An electron and a repulsive charge in a hard sphere with an axial octupole and a magnetic field

In atomic units and without spin, H = ½(p + A)² + 1/r + 0.4(2z³ − 3x²z − 3y²z), with A = ½(−y, x, 0), in the continuum ball r < 2, with ψ = 0 at its wall. Enclose E, the lowest level with L_z = 0. Levels are counted within that sector.

Bounds are rounded outwards (lower ones and floors down, upper ones up). Gaps come from the printed numbers.

Split off U = 0.4(2z³ − 3x²z − 3y²z) + 0.125(x² + y²), which is at least −6.4 in the ball. The rest, including ½L_z, separates, and local energies bound its first levels:
level | orbital | at least | with U = −6.4
1 | 1s | 2.363 | −4.037
2 | 2p | 3.430 | −2.970
3 | 3d | 4.961 | −1.439
4 | 2s | 6.433 | 0.033
5 | 4f | 6.858 | 0.458
6 | 3p | 8.619 | 2.219
7 | 5g | 9.087 | 2.687
8 | 4d | 11.351 | 4.951

Try f = (2 − r)Y(0, 0), where Y(ℓ, m) are normalized spherical harmonics with Condon–Shortley signs.
  (2z³ − 3x²z − 3y²z)Y(0, 0) = r³[(2√7/7)Y(3, 0)], and ⟨r³⟩ = 10/7.
  (x² + y²)Y(0, 0) = r²[(2/3)Y(0, 0) − (2√5/15)Y(2, 0)], and ⟨r²⟩ = 8/7.
With ⟨½p²⟩ = 5/4 and ⟨1/r⟩ = 5/4, E ≤ 1.25 + 1.25 + 2/21 ≤ 2.596, and the variance is 2.177. Temple's bound E ≥ ⟨H⟩ − variance/(ρ − ⟨H⟩) needs a floor ρ under level 2 but above ⟨H⟩, and −2.970 is too low.

To raise it, replace U by sU − 6.4(1 − s), so that every level rises with s. A floor ρ for one level then stays valid at larger s. There, each negative root of (H − ρ)v = μ(H − ρ)²v in a basis gives a floor ρ + 1/μ for one of the levels below (Lehmann). With 105 polynomials, and each s chosen beforehand from their Ritz values:
s | floor used | new floors, from level 1 | seconds, given the matrices
0.3 | 4.951 for level 8 | −2.092, −1.057, 0.512, 1.914, 2.480, 4.102, 4.692 | 0.02
0.35 | 4.692 for level 7 | −1.770, −0.744, 0.836, 2.218, 2.825, 4.408 | 0.004
0.55 | 4.408 for level 6 | −0.486, 0.490, 2.133, 3.424, 4.214 | 0.004
0.65 | 4.214 for level 5 | 0.153, 1.098, 2.779, 4.025 | 0.004
0.8 | 4.025 for level 4 | 1.107, 1.997, 3.747 | 0.003
1 | 3.747 for level 3 | 2.370, 3.173 | 0.003
With ρ = 3.173 as the floor for level 2, the single function f gives about 2.5952 − 2.177/0.5778, so E ≥ −1.2. Three orthogonal functions, each normalized, do better:
function | row of H | row of H² | coefficient
(2 − r)Y(0, 0) | 2.595, −0.598, 0.596 | 8.912, −8.932, 6.104 | 10
(2 − r)(r − 1)Y(0, 0) | −0.598, 7.111, 0.788 | −8.932, 74.832, 12.612 | 2
r³(2 − r)Y(3, 0) | 0.596, 0.788, 7.704 | 6.104, 12.612, 85.812 | −1
That mixture has ⟨H⟩ ≈ 256.656/105 ≈ 2.444, ⟨H²⟩ ≈ 746.532/105 ≈ 7.110 and variance 1.14, so 0.8 ≤ E ≤ 2.5.

Lehmann's lower bound is Temple's for the best mixture. Here it and Ritz's upper bound use polynomials in r, x, y and z that vanish at the wall, and Δ ≈ 0.804 is the distance to level 2.
degree | functions | Lehmann from 3.173 | Ritz | gap/Δ | seconds, given the matrices
1 | 1 | −1.2 | 2.6 | 4.7 | 0.002
2 | 3 | 0.4 | 2.6 | 2.7 | 0.002
3 | 6 | 1.87 | 2.48 | 0.76 | 0.002
4 | 10 | 2.13 | 2.39 | 0.32 | 0.003
5 | 15 | 2.334 | 2.374 | 0.050 | 0.003
7 | 28 | 2.3624 | 2.3704 | 0.010 | 0.003
9 | 45 | 2.36981 | 2.37002 | 2.6e-4 | 0.003
11 | 66 | 2.3700013 | 2.3700107 | 1.2e-5 | 0.004
14 | 105 | 2.370010520 | 2.370010566 | 5.7e-8 | 0.01
The first floor, −2.970, is below E itself.

The best function has ⟨2z³ − 3x²z − 3y²z⟩ ≈ −0.558 (f has 0) and ⟨x² + y²⟩ ≈ 0.819 (f has 0.762), and its largest weights are 0.9686 on Y(0, 0), 0.0230 on Y(3, 0), 0.0045 on Y(2, 0), 0.0034 on Y(1, 0) and 3.9e-4 on Y(4, 0) (uncertified).

Scaling the applied fields:
factor | steps in s | level 2's floor before | after | lower | upper
0.1 | 1 | 2.790 | 3.427 | 2.36386 | 2.36387
0.3 | 2 | 1.510 | 3.407 | 2.36517 | 2.36518
0.7 | 4 | −1.050 | 3.303 | 2.36998 | 2.36999
1 | 6 | −2.970 | 3.173 | 2.37001 | 2.37002
1.3 | 8 | −4.890 | 3.013 | 2.35041 | 2.35043